Laser alignment of diiodoalumane at 3 GW/cm²

Treat diiodoalumane (SMILES [I][AlH][I]) as a rigid rotor with polarizabilities 19.81, 13.76 and 11.59 Å³ along its principal axes of inertia a, b and c (B3LYP/def2-TZVPPD), in a linearly polarized, nonresonant laser. With no angular momentum about the polarization, a state is a function of the polarization's direction n = (x, y, z) in that frame. In GHz, with L = −i n×∇ on the unit sphere, rounded rotational constants, a coupling of 0.3163 per Å³·GW/cm² and an isotropic shift dropped,

H = 11.3 L_x² + 0.4336 L_y² + 0.4175 L_z² − 7.8x² − 2.06y².

Ignoring nuclear spin, bound the ground level E, the distance δ to the lowest level that is odd under n → −n, and the alignment ⟨x²⟩. All claims are about this model, not about experiment.

Bounds, including derived ones, are rounded outwards (lower ones down, upper ones up). Percentages come from the printed numbers.

Write X = x², Y = y² and Z = z², so that X + Y + Z = 1. Since ‖(iL_x − w·yz)ψ‖² ≥ 0, L_x² ≥ w(Z − Y) − w²YZ for any real w, and cyclically for the other axes. The choices w = (−0.074, 3.4, −3.326) give

11.3 L_x² ≥ −0.8362(Z − Y) − 0.0618788YZ,
0.4336 L_y² ≥ 1.47424(X − Z) − 5.012416ZX,
0.4175 L_z² ≥ −1.388605(Y − X) − 4.61850023XY,

so H ≥ U ≈ −4.9372X − 2.6124Y − 2.3104Z − 0.0619YZ − 5.0124ZX − 4.6185XY. A quadratic on a triangle is lowest at a corner, or at a stationary point of an edge or of the inside. The corners give −4.9372, −2.6124 and −2.3104, and the stationary points −5.2210 at (0.762, 0, 0.238), −5.2219 at (0.752, 0.248, 0) and −5.2224 at (0.755, 0.16, 0.085). Hence E ≥ −5.223, where the potential alone gives −7.8.

The table shows what each square is worth, with the other w's optimized again. If the w's add to zero, U is the local energy of the exponential of a quadratic form, as in Barta's method. Slack is the distance to the best upper bound below, −4.896719645, relative to the zero-point energy 2.90.

choice | bound | slack
all three free | −5.223 | 11%
sum zero: (−0.074, 3.4, −3.326) | −5.223 | 11%
without 11.3 L_x² | −5.238 | 12%
without 0.4336 L_y² | −5.91 | 35%
without 0.4175 L_z² | −5.872 | 34%

Here the third free parameter gains almost nothing over Barta's form.

From above, |x|³ has ⟨x²⟩ = 7/9 and energy 0.8511·9/5 − 7.8·7/9 − 2.06/9, so E ≤ −4.763, too high by 4.6% of the zero-point energy. To converge, keep the spherical harmonics of one parity up to degree J (Ritz's upper bound), and among the rest replace the potential by −7.8. That lowers H and leaves only degree J + 2 coupled, while higher degrees lie above 0.4175(J + 4)(J + 5) − 7.8.

J (even, odd) | E | odd level | δ | time
0, 1 | [−6.6, −3.2] | [−5.5, −4.2] | [−2.3, 2.4] | 10 ms
2, 3 | [−4.98, −4.77] | [−4.851, −4.819] | [−0.09, 0.17] | 10 ms
4, 5 | [−4.8973, −4.8943] | [−4.84245, −4.84220] | [0.0518, 0.0551] | 20 ms
6, 7 | [−4.896722, −4.896707] | [−4.84241315, −4.84241241] | [0.054293, 0.054310] | 20 ms
8, 9 | [−4.896719673, −4.896719645] | [−4.8424130822, −4.8424130804] | [0.0543065, 0.0543066] | 30 ms

This passes the three squares at J = 2. Without the laser δ would be 0.8511, so it is now 0.064 of that. E is concave in the coefficient 7.8 of −x², with slope −⟨x²⟩. It is at least −4.83808 at 7.72 and −4.95553 at 7.88, and at most −4.89671 midway. So (−4.83808 + 4.89671)/0.08 ≤ ⟨x²⟩ ≤ (−4.89671 + 4.95553)/0.08, and the a axis of diiodoalumane has 0.7328 ≤ ⟨x²⟩ ≤ 0.7353. The last Ritz state has means (0.734, 0.134, 0.132) for (X, Y, Z), uncertified.

Gaps and ratios use the printed bounds unless stated. Intermediate decimals and uncertified values are each rounded from full precision.